Freezing one spin at a time: a lower bound for a C₁₂H₁₀ hydrocarbon with two pentagons in the Hubbard model

The molecule is C₁₂H₁₀, with the SMILES C=CC=C1C=CC2=C1C(=C)C=C2. Its 12 carbons, numbered in that order, have one π orbital each, and the 13 bonds are 1–2–…–10, 11–12, 4–8, 7–12 and 9–11. The Hamiltonian is H = −t Σ hᵢⱼ + U Σ nᵢ↑nᵢ↓, where hᵢⱼ = Σσ (c†ᵢσ cⱼσ + h.c.) hops along a bond. Here t = 1 and U = 1, so energies are in units of t.

We bound E₀, the lowest energy of this finite lattice model with 12 π electrons, from below using only 12×12 matrices.

Bounds are rounded outwards (lower ones down, upper ones up), unless marked “about”. Gaps and percentages come from the printed numbers.

The Hückel levels are −2.453, −1.740, −1.421, −1.094, −0.534, −0.483, 0.120, 0.541, 1.269, 1.710, 1.905 and 2.180, so 12 free electrons close a shell below a gap of 0.603. Minimizing the one-body part and the interaction separately gives about −15.45. From above, the best determinant found gives −12.410 and a Lanczos vector of spin 0 over 853,776 determinants gives E₀ ≤ −12.632, a correlation energy of 0.222.

Every multiplet has a state with six electrons of each spin. Write H = H↑ + H↓, where H↑ has the up spins' one-body terms and half of the interaction. The down electrons don't move in H↑ (a Falicov–Kimball model), so its minimum is found by freezing them on six atoms, raising those by 0.5, and filling the lowest six levels. H↓ has the same minimum. There are 924 patterns, and all were bounded in interval arithmetic in 0.07 s. These are the lowest eight and the highest two. A bond is cut if just one of its ends holds a frozen electron.

frozen on | equivalent patterns | bonds cut | moving electrons there | energy ≥
{1, 3, 6, 8, 10, 12} | 1 | 11 | 2.28 | −6.4583
{1, 3, 5, 7, 10, 11} | 1 | 11 | 2.27 | −6.4507
{1, 3, 6, 9, 10, 12} | 1 | 9 | 2.36 | −6.4505
{1, 3, 5, 8, 10, 12} | 1 | 11 | 2.29 | −6.4491
{1, 3, 5, 9, 10, 12} | 1 | 9 | 2.35 | −6.4483
{1, 3, 4, 6, 10, 12} | 1 | 9 | 2.36 | −6.4473
{1, 3, 6, 8, 10, 11} | 1 | 11 | 2.30 | −6.4428
{1, 2, 3, 6, 10, 12} | 1 | 6 | 2.40 | −6.4425
{5, 6, 7, 8, 9, 11} | 1 | 5 | 2.94 | −6.1660
{5, 6, 7, 8, 11, 12} | 1 | 4 | 3.05 | −6.1376

With {1, 3, 6, 8, 10, 12} frozen, the filled levels are −2.257, −1.581, −1.219, −0.884, −0.322 and −0.195, and the next is 0.569. No pattern cuts more than its 11 bonds. Before rounding, the filled levels add up to the table's first energy, so E₀ ≥ 2×(−6.4583) = −12.9166. That closes 90% of the distance from −15.45 to the upper bound and leaves 128% of the correlation energy.

Nothing yet makes the frozen and the moving electrons share one density, as the two spins do at Sᶻ = 0 in any multiplet. Adding Σ wᵢ(nᵢ↑ − nᵢ↓) to H↑ and subtracting it from H↓ leaves H unchanged, and keeps the halves mirror images. A moving electron now pays wᵢ and a frozen one −wᵢ. The table gives densities per spin and atom for the pattern above, each rounded on its own, and tuned values of w, with w₁ = 0.

atom | frozen | moving | trial state | w
1 | 1 | 0.29 | 0.44 | 0
2 | 0 | 0.60 | 0.49 | 0.03
3 | 1 | 0.33 | 0.42 | −0.02
4 | 0 | 0.60 | 0.51 | 0.03
5 | 0 | 0.65 | 0.54 | 0.08
6 | 1 | 0.45 | 0.52 | 0.07
7 | 0 | 0.64 | 0.54 | 0.09
8 | 1 | 0.47 | 0.57 | 0.1
9 | 0 | 0.59 | 0.50 | 0.03
10 | 1 | 0.31 | 0.42 | −0.02
11 | 0 | 0.65 | 0.54 | 0.08
12 | 1 | 0.43 | 0.51 | 0.07

lowest patterns now | bonds cut | filled levels' sum ≥ | Σw over the pattern | energy ≥
{1, 6, 7, 8, 9, 12} | 6 | −6.0152 | 0.36 | −6.3752
{2, 5, 7, 9, 11, 12} | 8 | −5.9952 | 0.38 | −6.3752
{2, 4, 6, 8, 10, 12} | 11 | −6.0946 | 0.28 | −6.3746
{1, 3, 6, 8, 9, 12} | 11 | −6.1240 | 0.25 | −6.3740
{1, 3, 5, 7, 8, 12} | 9 | −6.0539 | 0.32 | −6.3739
{2, 4, 5, 6, 7, 11} | 8 | −5.9937 | 0.38 | −6.3737

So E₀ ≥ 2×(−6.3752) = −12.7504, and the gap shrinks by 58%, to 53% of the correlation energy. For other U and electron numbers N the same steps give:

U | N | a lowest pattern at w = 0 | bonds cut | E₀ ≥ | with tuned w | E₀ ≤ (determinant)
−4 | 12 | {2, 4, 6, 8, 9, 12} | 11 | −31.974 | −31.875 | −29.429
0.5 | 12 | {1, 3, 6, 9, 10, 12} | 9 | −14.128 | −14.020 | −13.927
2 | 12 | {1, 3, 5, 7, 10, 11} | 11 | −10.876 | −10.697 | −9.415
4 | 12 | {1, 3, 5, 7, 10, 11} | 11 | −7.974 | −7.868 | −5.664
8 | 12 | {1, 3, 4, 6, 9, 12} | 11 | −4.909 | −4.882 | −2.960
16 | 12 | {1, 3, 4, 6, 9, 12} | 11 | −2.661 | −2.661 | −1.373
1 | 10 | {1, 3, 4, 6, 10} | 7 | −13.047 | −12.820 | −12.428
1 | 14 | {2, 4, 5, 6, 7, 9, 12} | 9 | −11.599 | −11.375 | −11.101